Five strictly correlated electrons in a power-law cloud with a Gaussian core

In continuous three-dimensional space, five electrons have a density ρ that is the sum of a part ∝ exp(−r²), holding 3, and a part ∝ (1 + r²/36)⁻⁴, holding 2. Pairs at distance d repel with w = 1/d. V is the least mean repulsion of any plan, a joint distribution of the 5 positions with density ρ.

Bounds on V and on integrals are rounded outwards (lower ones down, upper ones up), and percentages come from the printed numbers. The tangent's constant term is rounded down.

For a closed-form bound, project each position stereographically to a unit vector X in four dimensions, with r = 1.5 on the equator. Then 1/d = cc′/|X − X′| for c² = 3/(2.25 + r²). By its tangent in |X − X′|² near 1.6², 1/|X − X′| is at least 0.6933 + 0.2441 X·X′. The pair sums are squares of Σc and ΣcX less self-terms, and a mean square is at least the squared mean. With ∫ρc ≥ 3.591, ∫ρc² ≤ 3.025 and |∫ρcX| ≥ 0.52, this gives V ≥ ½[0.6933(3.591² − 3.025) + 0.2441(0.52² − 3.025)] ≥ 3.08.

Upper bounds. The mean number N(r) within r is 1, 2, … at r = 0.877, 1.28, 1.93, 4.43. Cut ρ into 2000 thin shells of equal weight, deal them into 400 equally likely configurations, optimize each one's angles and rotate it at random. Placing electrons at N(r) = t, 1 + t, 2 + t, … for 0 < t < 1 gives V ≤ 3.16549, the zigzag t, 2 − t, 2 + t, 4 − t, 4 + t gives 3.11127, and annealing the deal gives 3.10351 (5 s).

Lower bounds. Suppose w ≥ g = u(r) + u(r′) + Σ_{l≤L} K_l(r, r′) P_l(cos θ) at all radii and mutual angles θ, where each kernel K_l is positive semidefinite. Summed over all pairs and self-pairs, its term is a sum of squared multipole moments, which average at least those of ρ (zero for l > 0). So V ≥ 4∫ρu + ½∬ρρK₀ − ½Σ∫ρK_l(r, r). A semidefinite program finds g in 18 radial splines, and interval arithmetic checks it everywhere, lowering it slightly where needed. Gaps to the best plan are relative to its repulsion:
L | unknowns | V ≥ | gap | time | g at r = r′ = 1.5
0 | 171 | 2.68510 | 13% | 6 s | 0.333
1 | 342 | 3.10228 | 0.040% | 9 s | 0.458 + 0.151 cos θ
2 | 513 | 3.10233 | 0.038% | 10 s | 0.459 + 0.151 cos θ + 0.001 P₂
3 | 684 | no gain | 0.038% | 12 s | 0.459 + 0.152 cos θ + 0.001 P₂
4 | 855 | no gain | 0.038% | 13 s | 0.459 + 0.153 cos θ + 0.001 P₂
Terms of g under 0.0005 in size are left out.

So 3.10233 ≤ V ≤ 3.10351. What follows is uncertified.

The bound's derivative approximates the Kantorovich potential v = δV/δρ; a trap −v would balance the repulsion. The last three columns are averages over the best plan, for an electron at r and for the count within r:
r | N(r) | ρ | v − v(8.8) | r² × outward force | distance to nearest neighbour | count's variance
0.46 | 0.20 | 0.44 | 1.85 | 0.10 | 1.7 | 0.16
0.7 | 0.59 | 0.34 | 1.72 | 0.28 | 1.6 | 0.24
0.91 | 1.08 | 0.24 | 1.59 | 0.50 | 1.6 | 0.13
1.1 | 1.57 | 0.17 | 1.48 | 0.73 | 1.6 | 0.32
1.3 | 2.05 | 0.11 | 1.36 | 0.97 | 1.7 | 0.53
1.5 | 2.45 | 0.063 | 1.25 | 1.20 | 1.8 | 0.53
1.9 | 2.98 | 0.020 | 1.05 | 1.62 | 2.0 | 0.16
2.9 | 3.47 | 0.0034 | 0.691 | 2.39 | 2.9 | 0.25
4.2 | 3.92 | 0.0015 | 0.408 | 2.96 | 4.2 | 0.07
5.9 | 4.40 | 0.00050 | 0.194 | 3.32 | 5.7 | 0.24
8.8 | 4.80 | 7.6×10⁻⁵ | 0 | 3.61 | 8.5 | 0.16

How closely the rounded series for g follow w at r = r′ = 1.5:
θ | w | L = 1 | L = 2 | L = 3
15° | 2.554 | 0.604 | 0.606 | 0.607
30° | 1.288 | 0.589 | 0.590 | 0.591
45° | 0.871 | 0.565 | 0.566 | 0.567
60° | 0.667 | 0.534 | 0.534 | 0.535
75° | 0.548 | 0.497 | 0.498 | 0.498
90° | 0.471 | 0.458 | 0.459 | 0.459
105° | 0.420 | 0.419 | 0.420 | 0.419
120° | 0.385 | 0.383 | 0.383 | 0.383
150° | 0.345 | 0.327 | 0.329 | 0.328
180° | 0.333 | 0.307 | 0.309 | 0.308

Each program's dual is a relaxed pair distribution. In any plan 5 + 2⟨Σ_{i<j} P_l(cos θ)⟩ is a mean square, but these distributions need to keep it nonnegative only for l ≤ L:
l | L = 1 | L = 2 | L = 3 | plan
1 | 0.5 | 0.5 | 0.5 | 0.5
2 | 0.2 | 0.3 | 0.4 | 0.3
3 | 8 | 8 | 8 | 8
4 | 7 | 6 | 6 | 6
5 | 3 | 4 | 4 | 3
6 | 5 | 5 | 5 | 5

Some of the plan's configurations, as radii and angles from the outermost, with their repulsion before rounding:
11 at 0°, 1.9 at 114°, 1.6 at 102°, 1.6 at 102°, 0.36 at 19°: repulsion 2.98
7.6 at 0°, 2.6 at 133°, 1.6 at 105°, 1.2 at 88°, 0.54 at 58°: repulsion 3.10
6.2 at 0°, 3.2 at 146°, 1.4 at 99°, 1.1 at 90°, 0.65 at 68°: repulsion 3.13
4.6 at 0°, 4.0 at 150°, 1.4 at 103°, 0.95 at 88°, 0.75 at 78°: repulsion 3.18
4.7 at 0°, 4.2 at 161°, 1.2 at 98°, 0.97 at 88°, 0.84 at 82°: repulsion 3.16